Free energy of the Ising antiferromagnet in a field on the kagome lattice

The infinite kagome lattice has sites A, B and C in each cell (x,y). The bonds are A–B, A–B(−1,0), A–C, A–C(0,−1), B–C, B–C(1,−1) and their translates, where a bare letter means cell 0. Each site has a spin + or −, and δᵢⱼ is 1 for equal spins and 0 otherwise, while uᵢ is 1 for + and 0 for −. The Boltzmann weight has a factor (2/3)^δᵢⱼ for each bond and 2^uᵢ for each site. Up to a shift of the energy's zero, that is H = −ΣJσᵢσⱼ − hΣσᵢ with βJ = −0.203 and βh = 0.347. Z sums these weights on a box of N sites with free boundaries. Bound p = lim (ln Z)/N, which is −βf per site.

Bounds are rounded outwards (lower ones down, upper ones up). Gaps and percentages come from the printed numbers.

Give the states +, − independent probabilities (3/5, 2/5) on every site. By Gibbs–Bogoliubov, p is at least any state's entropy plus its mean log weight, here 0.6730 + (26/25) ln(2/3) + (3/5) ln 2, so p ≥ 0.6672.

Order the sites by y, then x, then letter, and write the weight as a product of one factor W per site, which depends on that site and on a few earlier ones, its shield. Summing over the last site turns its W into a number R(shield), and so on backwards, so each site multiplies Z by between min R and max R. Moving a positive factor from some sites in one W to their translates in another leaves p unchanged, and can make R more even. Each site is numbered 0, and its shield 1, 2, … is the first k of its list.
A: B(−1,0), C(0,−1), C(1,−1), C(−1,0), C(2,−1), C(−2,0), C(3,−1), C(−3,0), C(4,−1)
B: A, C(1,−1), C(2,−1), C(−1,0), C(3,−1), C(−2,0), C(4,−1), C(−3,0), C(5,−1)
C: B, A, C(−1,0), C(2,−1), C(−2,0), C(1,−1), C(3,−1), C(−3,0), C(4,−1)

With nothing moved, only the sites that interact with site 0 matter.
A: W = (2/3)^(δ₀₁ + δ₀₂) · 2^u₀, so R(++) = 8/9 + 1 = 17/9, R(+−) = R(−+) = 4/3 + 2/3 = 2, R(−−) = 2 + 4/9 = 22/9.
B: W = (2/3)^(δ₀₁ + δ₀₂) · 2^u₀, so R(++) = 8/9 + 1 = 17/9, R(+−) = R(−+) = 4/3 + 2/3 = 2, R(−−) = 2 + 4/9 = 22/9.
C: W = (2/3)^(δ₀₁ + δ₀₂) · 2^u₀, so R(++) = 8/9 + 1 = 17/9, R(+−) = R(−+) = 4/3 + 2/3 = 2, R(−−) = 2 + 4/9 = 22/9.
Hence 17/9 × 17/9 × 17/9 ≤ e^(3p) ≤ 22/9 × 22/9 × 22/9, and 0.635 ≤ p ≤ 0.894.

At k = 2, move factors from 1,2 of A to 0,2 of B; 1,2 of C to 0,1 of B; 1 of A to 0 of B; 2 of A to 0 of C; 1 of B to 0 of A; 2 of C to 0 of A and 1 of C to 0 of B.
A: W = (2/3)^(δ₀₁ + δ₀₂) · 2^u₀ · (13/14)^δ₁₂ · (10/9)^(u₁ + u₂) · (38/39)^u₀ · (17/19)^u₀, so R(++) = 0.8884 + 1.1464 ≈ 2.035, R(+−) = R(−+) = 1.2915 + 0.7407 ≈ 2.032, R(−−) = 1.619 + 0.413 = 2.032.
B: W = (2/3)^(δ₀₁ + δ₀₂) · 2^u₀ · (14/13)^(δ₀₁ + δ₀₂) · (9/10)^u₀ · (39/38)^u₁ · (17/19)^u₀, so R(++) = 0.852 + 1.026 = 1.878, R(+−) = 1.187 + 0.737 = 1.924, R(−+) = 1.156 + 0.718 = 1.874, R(−−) = 1.611 + 0.515 = 2.126.
C: W = (2/3)^(δ₀₁ + δ₀₂) · 2^u₀ · (13/14)^δ₁₂ · (9/10)^u₀ · (19/17)^(u₁ + u₂), so R(++) = 0.928 + 1.160 = 2.088, R(+−) = R(−+) = 1.341 + 0.745 = 2.086, R(−−) = 1.671 + 0.413 = 2.084.
Hence, rounding outwards, 2.031 × 1.874 × 2.084 ≤ e^(3p) ≤ 2.035 × 2.126 × 2.088, and 0.690 ≤ p ≤ 0.734.

Next, arbitrary moved factors are optimized for each side separately, the lower one by a local search. The upper bound is then the Markov entropy decomposition, which replaces the entropy per site by that of a site given its shield. Gaps are relative to Δ = p − 0.6343, the gain over uniformly random states, which is 0.0661 at the midpoint of the best bounds.
k | shield states | p ≥ | p ≤ | gap/Δ | time
2 | 12 | 0.694 | 0.709 | 23% | 0.1 s
3 | 24 | 0.70002 | 0.70081 | 1.2% | 0.1 s
4 | 48 | 0.70023 | 0.70068 | 0.68% | 0.2 s
5 | 96 | 0.700383 | 0.700471 | 0.13% | 0.2 s
6 | 192 | 0.700425 | 0.700440 | 0.023% | 0.3 s
7 | 384 | 0.7004305 | 0.7004325 | 0.0030% | 0.5 s
8 | 768 | 0.70043145 | 0.70043188 | 0.00065% | 1 s
9 | 1,536 | 0.700431609 | 0.700431668 | 8.9×10⁻⁵% | 4 s

Adding C(1,−1) for A, C(2,−1) for B and C(−1,0) for C at k = 3 divides the gap by 19, while adding C(−1,0) for A, C(−1,0) for B and C(2,−1) for C at k = 4 removes 43% of it. The Bethe approximation, 0.7051, lies 7.1% of Δ above the best upper bound. At k = 7, the upper bound is 0.894 with nothing moved, 0.7411 with one-site factors, 0.700554 with pairs, 0.7004331 with triples and 0.7004325 with four-site factors, as with all factors.

The local distribution that attains the k = 9 upper bound has, uncertified, ⟨δᵢⱼ⟩ = 0.440 and ⟨uᵢ⟩ = 0.588, against 0.520 and 0.600 in the product state. With the weight 2^(uᵢ) changed to w^(uᵢ), w = 1000/501 gives p ≤ 0.699256244 and w = 501/250 gives p ≤ 0.701607598. As p is convex in ln w, with slope ⟨uᵢ⟩, chords to p ≥ 0.700431609 prove 0.58826 ≤ ⟨uᵢ⟩ ≤ 0.58859, averaged over sites.